Bose–Hubbard model on the sawtooth chain at filling 1

Each site of the infinite sawtooth chain (a base chain of A sites, with a tip B joined to both ends of each base bond) holds any number of bosons, n = b†b. An A site (1/2 of all) has 2 tip bonds and 2 base bonds, and a B site has 2 tip bonds.
H = −Σ_tip K_ij − ½ Σ_base K_ij + Σ u_i, with K_ij = b_i†b_j + h.c. and u = n(n − 1).
Bound e, the lowest energy per site at mean density ⟨n⟩ = 1.

Bounds and percentage ranges are rounded outwards (lower ends down, upper ends up). Gaps and other percentages come from the printed numbers.

Anderson's bound writes H as a sum of overlapping cluster Hamiltonians h, each at least its lowest level. A chemical potential handles the density: replacing u by v = u + 1.2n shifts e by 1.2. Each h conserves N = Σ n, so small N can be diagonalized (levels at or near the minimum are rounded down, to certified floors). For the tail of large N, h is bounded by a sum of one-site floors, since ±K_ij ≤ n_i + n_j.
A tip bond, from A to B, has h = −K₁₂ + (1/3)v₁ + ½v₂. On |0, 2⟩, |1, 1⟩, |2, 0⟩ it is [2.2, −√2, 0; −√2, 1, −√2; 0, −√2, 22/15]. For N = 0…3 the lowest levels are 0, −0.505, −0.6481, −0.409. For whole n the floor is (1/3)n² − (14/15)n ≥ 0.6n − 26/15 on A and 0.5n² − 0.9n ≥ 0.6n − 1 on B, so h ≥ 0.6N − 41/15, which is at least −0.3334 from N = 4 on.
A base bond has h = −½K₁₂ + (1/6)(v₁ + v₂). On |1, 1⟩, |2, 0⟩ (symmetrized) it is [0.4, −1; −1, 11/15]. For N = 0…4 the lowest levels are 0, −0.3, −0.4472, −0.435, −0.262. For whole n the floor is (1/6)n² − (7/15)n ≥ 0.3n − 13/15 on each end, so h ≥ 0.3N − 26/15, which is at least −0.2334 from N = 5 on.
So e ≥ −1.2 − 0.6481 + 1/2 × (−0.4472) ≥ −2.072.

For the star of bonds around an A site, let h be 0.89u + 0.73n at the centre, plus the mean of u + 0.94n − 2K over its 2 tip neighbours, plus the mean of 0.11u + 0.21n − 0.5K over its 2 base neighbours. For N = 0…8 the lowest levels are 0, −0.879, −1.398, −1.673, −1.817, −1.8802, −1.877, −1.815, −1.696, and none is below −1.524 from there to N = 14. For whole n the floor is 0.89n² − 2.66n ≥ 0.4n − 2.56 on the centre, 0.5n² − 1.03n ≥ 0.4n − 0.93 on each of 2 tips and 0.055n² − 0.2n ≥ 0.4n − 1.625 on each of 2 tips, so h ≥ 0.4N − 7.67, which is at least −1.67 from N = 15 on. The stars add up to H with u replaced by u + 0.94n, so e ≥ −0.94 + 1/2 × (−1.8802) ≥ −1.881.

Trial states bound e from above. The best Gutzwiller product of one-site states that was found has probabilities P(0), P(1), … ≈ 0.234, 0.468, 0.243, 0.050, 0.005, <0.001, … with |⟨b⟩| = 1.03 on A, and 0.331, 0.485, 0.163, 0.020, 0.001, <0.001, … with |⟨b⟩| = 0.91 on B. From its unrounded amplitudes, on-site energy 0.6545 and hopping −2.4053 give e ≤ −1.750. Products of clusters of 2 sites, holding 1/2 of the tip bonds, give −1.766. Matrix-product states of bond dimension 2, 4, 8 and 12 give −1.812, −1.822, −1.823 and −1.823.

In the table, a cluster's bonds first have equal weights within a class, each with its share of its ends. Then each u, n and bond gets its own weight. The chemical potential is optimized for every entry. Sectors up to the listed N (lower for a row's smaller clusters) are certified one by one, on symmetric states, which hold the lowest level by Perron–Frobenius. A double star is a bond and every bond that touches it. A star's rim is the bonds among its tips. 'With all neighbours' adds every adjacent site, and all bonds among them. Gaps from the reweighted bounds to −1.823 are relative to T = 2.42, the size of the hopping energy in the matrix-product state.
clusters | sites | N ≤ | states in the largest sector | e ≥ (equal) | e ≥ (reweighted) | gap | seconds
bonds | 2, 2 | 24 | 25 | −2.071 | −2.064 | 10% | 0.2
triangles | 3 | 8 | 25 | −1.945 | −1.945 | 5.0% | 0.04
stars | 5, 3 | 16 | 1485 | −1.906 | −1.881 | 2.4% | 1
stars with their rims | 5, 3 | 13 | 1204 | −1.904 | −1.874 | 2.1% | 0.4
double stars | 5, 7 | 21 | 148148 | −1.866 | −1.852 | 1.2% | 140
triangles with all neighbours | 7 | 21 | 148148 | −1.862 | −1.851 | 1.2% | 88
bonds with all neighbours | 5, 7 | 21 | 148148 | −1.870 | −1.851 | 1.2% | 100

Once averaged over the lattice's symmetries, a state has the same ⟨n⟩, ⟨u⟩ and ⟨K⟩ throughout each class, and reweighting exploits that. The optimum of the equally weighted triangles with all neighbours has these uncertified averages:
part | averages | its best share of the class's u or K
α: 2 A sites of degree 4 | ⟨n⟩ = 1.12, ⟨u⟩ = 0.76 | 0.91
β: 1 B site of degree 2 | ⟨n⟩ = 0.87, ⟨u⟩ = 0.40 | 0.57
γ: 2 B sites of degree 2 | ⟨n⟩ = 0.89, ⟨u⟩ = 0.40 | 0.43
δ: 2 A sites of degree 2 | ⟨n⟩ = 1.11, ⟨u⟩ = 0.69 | 0.09
2 tip bonds α–β | ⟨K⟩ = 1.89 | 0.54
1 base bond α–α | ⟨K⟩ = 2.08 | 0.50
2 tip bonds α–γ | ⟨K⟩ = 1.90 | 0.39
2 base bonds α–δ | ⟨K⟩ = 2.12 | 0.50
2 tip bonds γ–δ | ⟨K⟩ = 1.92 | 0.07
After reweighting, ⟨u⟩ = 0.76 on A sites, ⟨u⟩ = 0.40 on B sites, ⟨K⟩ = 1.90 on tip bonds and ⟨K⟩ = 2.12 on base bonds. Leaving the weights of n, of u or of the bonds unoptimized gives −1.853, −1.860 or −1.860. With all weights free, also making equivalent sites agree on every P(n) up to n = 4 adds nothing visible. At the reweighted optimum (−1.851) the 7-site cluster has N = 7 and 8 with weights 0.88 and 0.12. Thus −1.851 ≤ e ≤ −1.823, and the Gutzwiller bound is too high by 3.0% to 4.2% of T.

With the hopping scaled by s, using reweighted stars with their rims:
s | e ≥ | Gutzwiller e ≤ | its largest |⟨b⟩|
1/4 | −0.193 | −0.112 | 0.82
1/2 | −0.694 | −0.594 | 0.96
3/4 | −1.272 | −1.158 | 1.01
5/4 | −2.489 | −2.357 | 1.05
3/2 | −3.111 | −2.973 | 1.06
2 | −4.365 | −4.219 | 1.07
As e is concave in s, the true hopping energy at s = 1 is at least (−4.365 + 1.823)/1 = −2.542 and at most (−1.823 + 0.694)/0.5 = −2.258.